Error bounds on the dipole moment μ_y of anisole

Anisole, C₇H₈O, has the SMILES COc1ccccc1, whose order numbers its heavy atoms. Its heavy atoms are held planar, with these (x, y, z) in Å and their images under x → −x: C1 (0, 0.23, 2.69), O2 (0, −0.78, 1.70), C3 (0, −0.40, 0.39), C4 (0, 0.92, −0.06), C5 (0, 1.19, −1.43), C6 (0, 0.15, −2.36), C7 (0, −1.17, −1.91), C8 (0, −1.45, −0.55), H on C1 (0.89, 0.87, 2.62), H on C1 (0, −0.28, 3.65). The other hydrogens lie on the outer bisectors, with C–H = 1.09 Å. π means odd in x. Ĥ is the Coulomb Hamiltonian of 8 of its 10 valence π electrons (50 electrons in all are frozen) in 8 orbitals: π₂² π₃² π₄² π₅² of Hartree–Fock (RHF) in 6-31G, and the 4 virtual π combinations closest to the STO-3G space. Its rounded integrals define a finite-basis problem, not the continuum one. Energies are in mEh, with totals counted from E(RHF) = −344.447 Eh. The Fock levels are π₂ −525 (19% on C3), π₃ −463 (32% on O2), π₄ −340, π₅ −309 (29% on C6), π₆ 232 (32% on C5), π₇ 238 (33% on C3), π₈ 459 (17% each on C6 and C7) and π₉ 643 (51% on H). Percentages are uncertified weights of orbitals on atoms (all H together) and, below, of vectors in excitations i → a of the RHF determinant (only the largest are listed).

ψ is the lowest of 1764 ¹A′ states (in Cs), and A is the dipole moment μ_y, Σqy over all charges q, about the centre of nuclear charge (in D). Operators are projected on these states. Enclose ⟨A⟩ in ψ from the means E, a and standard deviations σ, Δ of Ĥ, A in trial states φ: configuration interaction truncated by excitation rank. A sharp floor under the second level may be used. Bounds are rounded outwards. Widths are taken from the printed bounds; other table entries, intermediate steps and diagnostics use unrounded values.

As an exception, ratios quoted in the text come from the printed numbers. Bounds on sin θ and the margin after ± are rounded up, and the worst-case cos θ down.

The one-electron matrix of A has the rounded eigenvalues −6.44, −5.15, −4.03, −1.42, 0.3, 1.65, 5, 6.32, and the frozen electrons add 2.89. Filling the unrounded ones from either end with 4 pairs gives A₋ = −31.2 ≤ A ≤ A₊ = 29.5. Shell by shell, RHF gives 2.8913 (frozen electrons) − 2×0.6048 (π₂) − 2×0.2686 (π₃) + 2×0.0328 (π₄) + 2×0.2120 (π₅) ≈ 1.634. The determinant's Δ² = 2×3.14² (π₅ → π₆) + 2×3.10² (π₄ → π₇) + 2×1.29² (π₂ → π₉) + 2×1.17² (π₃ → π₉) + 2×0.998² (π₅ → π₇) + 2×0.941² (π₄ → π₆) + … ≈ 7.14², and its σ² = 239² is 15% π₄ π₅ → π₆ π₇, 10% π₄² → π₆² and 8.3% π₅² → π₇². The second ¹A′ level (36% π₅ → π₆), rounded down, is β = 164. A verified Cholesky factorization of Ĥ − β plus a rank-one term proves that only ψ lies below it (this step needs the whole matrix, and is not timed below).

Write ψ = φ cos θ + χ sin θ, with χ ⊥ φ. Any admixture of levels above β adds to the spread of φ's energy, so (Temple, Eckart) tan θ ≤ σ/(β − E), which for CISD is 80.24/(164 + 66.6): at worst, sin θ = 0.329 and cos θ = 0.9443. If B ⪰ 0 has mean b in φ, Cauchy–Schwarz gives ⟨B⟩ ≥ ⟨ψ|B|φ⟩²/b ≥ (b cos θ − Δ sin θ)²/b for a positive bracket (Weinhold). Here a = 1.65 and Δ = 6.046. For B = A + 31.2 the bracket is 32.85×0.9443 − 6.046×0.329 = 29.03, so ⟨A⟩ ≥ −31.2 + 29.03²/32.85 ≈ −5.6. For B = 29.5 − A the bracket is 27.85×0.9443 − 6.046×0.329 = 24.31, so ⟨A⟩ ≤ 29.5 − 24.31²/27.85 ≈ 8.3. Without Δ, the bound a ± (A₊ − A₋) sin θ = 1.65 ± 20.0 is 2.9 times as wide.

The same steps for each trial state, with the milliseconds taken to find it, give:
φ | dimension | ms | E | σ | a | Δ | sin θ ≤ | lower | upper
RHF | 1 | <0.1 | 0.0 | 239 | 1.63 | 7.14 | 0.825 | −26.3 | 26.0
CISD | 153 | 1 | −66.6 | 80.2 | 1.65 | 6.05 | 0.329 | −5.6 | 8.3
CISDT | 569 | 14 | −67.6 | 73.5 | 1.65 | 5.98 | 0.303 | −4.8 | 7.6
CISDTQ | 1195 | 150 | −71.1 | 11.6 | 1.66 | 5.88 | 0.0492 | 1.0 | 2.3
CISDTQ5 | 1611 | 380 | −71.1 | 10.7 | 1.66 | 5.87 | 0.0453 | 1.0 | 2.3
CISDTQ56 | 1747 | 480 | −71.2 | 0.635 | 1.658 | 5.87 | 0.00270 | 1.626 | 1.690

Every interval contains the RHF value, 1.6341, so the direction of the correlation shift is not decided. ⟨A⟩ is positive, as CISDTQ is the first to prove. The width at CISDTQ56 is 2.7 times 0.0239, the distance from RHF's 1.6341 to the uncertified true 1.6580.

Diagonalization (uncertified) gives E₀ = −71.17 and ⟨A⟩ = 1.6580, and locates the slack. For some of the trial states, the table compares the bound on sin θ that an exact E₀ would allow with the true value, and then shows what the error χ is made of and how much it changes ⟨A⟩:
φ | E − E₀ | Eckart's √((E − E₀)/(β − E₀)) | true sin θ | χ | cosine of χ and (A − a)φ | linear term, sin 2θ ⟨χ, Aφ⟩ | ⟨A⟩ − a
CISD | 4.5 | 0.14 | 0.062 | 64% quadruples | 0.015 | 0.011 | 0.011
CISDT | 3.5 | 0.13 | 0.052 | 89% quadruples | 0.0075 | 0.0047 | 0.0047
CISDTQ | 0.050 | 0.015 | 0.0044 | 82% 6-fold excitations | 0.0036 | 0.00019 | 0.00016
CISDTQ5 | 0.043 | 0.014 | 0.0041 | 97% 6-fold excitations | 0.0011 | 5.4×10⁻⁵ | 4.3×10⁻⁵
CISDTQ56 | 9.7×10⁻⁵ | 0.00065 | 0.00015 | 82% 8-fold excitations | 2.6×10⁻⁵ | 4.7×10⁻⁸ | −8.1×10⁻⁸

At CISDT, the bound on sin θ is 5.8 times the truth: it allows for an error only 235 above E₀, while the root-mean-square excitation is 1410. For CISDT, (A − a)φ is 90% singles and χ mainly quadruples, and taking the two as parallel overstates the linear term 130-fold.

With CISDTQ56's sin θ ≤ 0.00270, other observables are bounded too:
observable | range | RHF | a | Δ | lower | upper
occupation of π₆, the number of electrons in that orbital | [0, 2] | 0 | 0.0838 | 0.350 | 0.0818 | 0.0857
number of promoted electrons, the total occupation of the orbitals that RHF leaves empty | [0, 8] | 0 | 0.1992 | 0.617 | 0.1958 | 0.2026

Varying C1–O2 (moving its two sides rigidly), with new orbitals, CISDTQ56 gives:
C1–O2 | β − E | σ | sin θ ≤ | range | a | Δ | lower | upper
1.20 Å | 235 | 0.779 | 0.00331 | [−30.5, 29.7] | 1.088 | 5.96 | 1.048 | 1.128
1.41 Å | 235 | 0.635 | 0.00270 | [−31.2, 29.5] | 1.658 | 5.87 | 1.626 | 1.690
1.60 Å | 236 | 0.475 | 0.00202 | [−32.7, 29.3] | 2.070 | 5.77 | 2.046 | 2.094
1.70 Å | 235 | 0.372 | 0.00159 | [−33.9, 29.2] | 2.280 | 5.70 | 2.261 | 2.299

So ⟨A⟩ rises at each step from 1.20 Å to 1.70 Å.